E⊗e Jahn–Teller model with spin–orbit splitting and split frequencies: bounds on ⟨b†b⟩

A doublet (σz = ±1, σ₊ = σ₋† = |↑⟩⟨↓|) couples to the two circular components a and b of an untruncated vibration. In units of a's quantum,
H = a†a + 1.25b†b + 2.5σz + 0.2(aσ₊ + a†σ₋) + 0.2(b†σ₊ + bσ₋).
Enclose ⟨b†b⟩ in the lowest of the states that H connects to |0,0,↓⟩ (no quanta in a, none in b).

Bounds are rounded outwards (lower ones down, upper ones up), and pivots are rounded down. Widths come from the printed numbers.

aσ₊ annihilates |0,0,↓⟩, and b†σ₊ and a†σ₋ alternately generate |0,0,↓⟩, |0,1,↑⟩, |1,1,↓⟩, |1,2,↑⟩, |2,2,↓⟩, …. In this chain d(n) = ⟨n|H|n⟩ and β(n) = ⟨n−1|H|n⟩², counting sites from 0.
|j,j,↓⟩: d(2j) = j + 1.25j − 2.5 = 2.25j − 2.5, β(2j) = 0.04j.
|j,j+1,↑⟩: d(2j+1) = j + 1.25(j+1) + 2.5 = 2.25j + 3.75, β(2j+1) = 0.04(j+1).
Thus d = −2.5, 3.75, −0.25, 6, 2, 8.25, 4.25, 10.5, … and β = 0, 0.04, 0.04, 0.08, 0.08, 0.12, 0.12, 0.16, ….

The lowest state is a trial state for H + εb†b, whose lowest level therefore obeys E(ε) ≤ E(0) + ε⟨b†b⟩. So E(0) is needed from above, and E(±ε) from below. The state ψ = (100, −3) has Σψ² = 10009 and Σdψ² = −25000 + 33.75 = −24966.25, and the links subtract 2(300√0.04) ≥ 120, so ⟨H⟩ ≤ (−24966.25 − 120)/10009 ≤ −2.5063. Its own value of b†b, (9)/10009 ≈ 8.99e-4, is no bound.

For ε = 0.05, d(2j) = 2.3j − 2.5 and d(2j+1) = 2.3j + 3.8. For any weight q > 0, a link can lower the energy by at most qψ(n)² + (β/q)ψ(n−1)², by a completed square. So H ≥ diag R, with R(n) = d(n) − q(n) − β(n+1)/q(n+1) and q(0) = 0. The weights q(2j) = 2j and q(2j+1) = 2(j+1) give
R(2j) = 2.3j − 2.5 − 2j − 0.02 = 0.3j − 2.52,
R(2j+1) = 2.3j + 3.8 − 2(j+1) − 0.02 = 0.3j + 1.78.
Beyond site 3, R(n) ≥ R(4) = −1.92 ≥ x = −2.5065, so there the pivots of H − x, eliminated inwards by p(n) = d(n) − x − β(n+1)/p(n+1), are at least q(n). From q(4) = 4, rounding down:
p(3): 8.6065 − 0.08/4 → 8.5865
p(2): 2.3065 − 0.08/8.5865 → 2.2971
p(1): 6.3065 − 0.04/2.2971 → 6.289
p(0): 0.0065 − 0.04/6.289 → 0.0001
All are positive, so E(0.05) ≥ −2.5065.

For ε = −0.05, d(2j) = 2.2j − 2.5 and d(2j+1) = 2.2j + 3.7. The same q gives R(2j) = 0.2j − 2.52 and R(2j+1) = 0.2j + 1.68. Beyond site 3, R(n) ≥ R(4) = −2.12 ≥ x = −2.5066, and from q(4) = 4:
p(3): 8.4066 − 0.08/4 → 8.3866
p(2): 2.2066 − 0.08/8.3866 → 2.197
p(1): 6.2066 − 0.04/2.197 → 6.1883
p(0): 0.0066 − 0.04/6.1883 → 0.0001
So E(−0.05) ≥ −2.5066.

Hence ⟨b†b⟩ ≥ (−2.5065 + 2.5063)/0.05 = −0.004 (which is trivial) and ⟨b†b⟩ ≤ (−2.5063 + 2.5066)/0.05 = 0.006. With more digits in the energies, and ⟨b†b⟩ ≈ 0.00103 as the scale:
last site kept | ε | lower | upper | width/⟨b†b⟩
1 | ±0.1 | 0.00080 | 0.00125 | 0.44
1 | ±0.01 | −0.0011 | 0.0031 | 4.1
1 | ±0.001 | −0.020 | 0.022 | 41
3 | ±0.1 | 0.001018 | 0.001053 | 0.034
3 | ±0.01 | 0.0010331 | 0.0010366 | 0.0034
3 | ±0.001 | 0.00103440 | 0.00103530 | 8.7e-4
5 | ±0.1 | 0.001018 | 0.001053 | 0.034
5 | ±0.01 | 0.0010331 | 0.0010366 | 0.0034
5 | ±0.001 | 0.00103450 | 0.00103510 | 5.8e-4

The curvature −E″(0) ≈ 3.4e-4 adds about 3.4e-4|ε| to the width at small ε, while errors in the energies are divided by |ε|. From the row with last site 5 and ε = ±0.001, 0.00103450 ≤ ⟨b†b⟩ ≤ 0.00103510.